A quantum dot of 13 unit cubes in three layers

Layer 1:
· · A ·
· B C ·
· D · ·

Layer 2:
· · E ·
· F G ·
H I J K

Layer 3:
· · · ·
· L M ·
· · · ·

Layers are stacked along z, with x to the right and y up the page. Bound the lowest eigenvalue λ of the continuum −∇² in the union of A to M, with ψ = 0 on its surface. How is the kinetic energy shared between the directions?

Bounds, including the ranges in percent, are rounded outwards (lower ones down, upper ones up). Gaps and those ranges come from the printed bounds.

Enlarging the dot lowers λ, so the enclosing 4×3×3 box gives λ ≥ π²(1/16 + 1/9 + 1/9) ≥ 2.810. The ball of the same volume 13, with a radius just under 1.4587, lies lower too (Faber–Krahn), so λ ≥ π²/1.4587² ≥ 4.638. Along a wall-to-wall chord of length ℓ, the kinetic energy is at least π²/ℓ² per unit probability. Summed over the axis-parallel chords through a point, 1/ℓ² is 1/9 + 1/9 + 1/4 = 17/36 in G; 1/16 + 1/4 + 1/4 = 9/16 in I; 1/9 + 1/4 + 1/4 = 11/18 in B, C and F; 1/16 + 1/9 + 1 = 169/144 in J; 1/9 + 1/4 + 1 = 49/36 in E, L and M; 1/4 + 1/4 + 1 = 3/2 in A and D; and no less in H and K. So λ ≥ 17π²/36 ≥ 4.660.

A plane section, which costs at least its own lowest level (certified separately), can replace two of the chords. Each cube then pays for its section and for the chord normal to it.

normal | sections and their lower bounds | a cheapest cube | λ ≥
x | ACEGJM 4.31; BDFIL 4.69; H, K 19.73 | J: 4.31 + π²/16 | 4.92
y | BCFGLM 3.56; DHIJK 8.03; AE 12.33 | G: 3.56 + π²/9 | 4.65
z | EFGHIJK 4.30; ABCD 8.58; LM 12.33 | F: 4.30 + π²/9 | 5.39

The inscribed 2×1×3 box BCFGLM gives λ ≤ 49π²/36 ≤ 13.44. A better trial state mixes the normalized ground states of four boxes, each extended by zero: u₁ on BCFGLM (2×1×3, level 13.44), u₂ on ACEG (1×2×2, level 14.81), u₃ on BDFI (1×2×2, level 14.81) and u₄ on FGIJ (2×2×1, level 14.81). Where they overlap, (∫uᵢuⱼ, ∫∇uᵢ·∇uⱼ) is (0.291, 1.77) for u₁u₂ and u₁u₃; (0.429, 2.60) for u₁u₄; (0.114, 0.283) for u₂u₄; (0.360, 2.67) for u₃u₄. These are rounded to the safe side, and ψ = 10u₁ + 5u₂ + 5u₃ + 7u₄ has ∫ψ² ≥ 350.44 and ∫|∇ψ|² ≤ 3734.9, so λ ≤ 10.66.

Hersch's method gives each shared face its own number p, and adds p∫ψ² over that face to the energy on one side and −p∫ψ² on the other, which changes nothing in total. Each cube then separates into intervals with these Robin coefficients at their ends (∞ at walls), and λ is at least the lowest cube's level. The table gives each interval's two coefficients and its ground state, with rounded constants and coordinates measured within the cube, and adds up the exact levels, each rounded down.

cube | x ends: ground state | y | z | level ≥
A | (∞, ∞): sin(πx) | (−2, ∞): sinh(1.92(1−y)) | (∞, −0.3): sin(1.35z) | 9.86 − 3.67 + 1.82 = 8.01
B | (∞, 0.1): sin(1.63x) | (1.2, ∞): sin(2.09(1−y)) | (∞, −0.7): sin(0.921z) | 2.66 + 4.37 + 0.84 = 7.87
C | (−0.1, ∞): sin(1.50(1−x)) | (∞, 2): sin(2.29y) | (∞, −0.8): sin(0.759z) | 2.26 + 5.23 + 0.57 = 8.06
D | (∞, ∞): sin(πx) | (∞, −1.2): sinh(0.790y) | (∞, −1.4): sinh(1.14z) | 9.86 − 0.63 − 1.31 = 7.92
E | (∞, ∞): sin(πx) | (−2.3, ∞): sinh(2.25(1−y)) | (0.3, ∞): sin(1.74(1−z)) | 9.86 − 5.06 + 3.03 = 7.83
F | (∞, −0.2): sin(1.43x) | (0.8, ∞): sin(1.96(1−y)) | (0.7, 2.1): cos(1.43z − 0.46) | 2.05 + 3.83 + 2.04 = 7.92
G | (0.2, ∞): sin(1.69(1−x)) | (1.5, 2.3): cos(1.67y − 0.73) | (0.8, 2.2): cos(1.48z − 0.50) | 2.85 + 2.79 + 2.17 = 7.81
H | (∞, −3.4): sinh(3.39x) | (∞, ∞): sin(πy) | (∞, ∞): sin(πz) | −11.51 + 9.86 + 9.86 = 8.21
I | (3.4, 0.9): sin(1.63x + 0.45) | (∞, −0.8): sin(0.759y) | (1.4, ∞): sin(2.15(1−z)) | 2.65 + 0.57 + 4.61 = 7.83
J | (−0.9, 3.4): sinh(0.555(1−x) + 0.16) | (∞, −1.5): sinh(1.29y) | (∞, ∞): sin(πz) | −0.31 − 1.66 + 9.86 = 7.89
K | (−3.4, ∞): sinh(3.39(1−x)) | (∞, ∞): sin(πy) | (∞, ∞): sin(πz) | −11.51 + 9.86 + 9.86 = 8.21
L | (∞, −0.1): sin(1.50x) | (∞, ∞): sin(πy) | (−2.1, ∞): sinh(2.03(1−z)) | 2.26 + 9.86 − 4.12 = 8.00
M | (0.1, ∞): sin(1.63(1−x)) | (∞, ∞): sin(πy) | (−2.2, ∞): sinh(2.14(1−z)) | 2.66 + 9.86 − 4.58 = 7.94

Hence λ ≥ 7.81, set by G, which beats the planes' 5.39. Subdividing tightens this. Each row below uses the optimal p on its grid for the lower bound, and Rayleigh–Ritz with piecewise triquadratic functions for the upper one. Graded parts grow as 1:3:5 from both ends.

parts per side | numbers p | functions | lower | upper | gap/upper | time
1 | 17 | 35 | 7.90 | 9.37 | 16% | 20 ms
2 equal | 224 | 519 | 8.25 | 9.16 | 9.9% | 60 ms
4 equal | 2144 | 5327 | 8.61 | 9.06 | 5.0% | 0.7 s
4 graded | 2144 | 5327 | 8.72 | 9.03 | 3.4% | 0.7 s
6 graded | 7632 | 19415 | 8.85 | 9.01 | 1.8% | 7.2 s

Let T be the ground state's kinetic energy along one axis. Multiplying that term by t is the same as dividing lengths along the axis by √t, and the new level is at most 9.01 + (t − 1)T.

axis | t | lower | upper | hence
x | 0.64 | 7.55 | 7.83 | T ≤ 4.06
x | 1.44 | 9.97 | 10.30 | T ≥ 2.18
y | 0.64 | 7.40 | 7.63 | T ≤ 4.48
y | 1.44 | 10.03 | 10.40 | T ≥ 2.31
z | 0.64 | 7.70 | 7.97 | T ≤ 3.64
z | 1.44 | 9.67 | 10.00 | T ≥ 1.50

With 8.85 ≤ λ ≤ 9.01, T is 24% to 46% of λ along x (the best trial state has 34.1%), 25% to 51% of λ along y (the best trial state has 38.1%) and 16% to 42% of λ along z (the best trial state has 27.8%).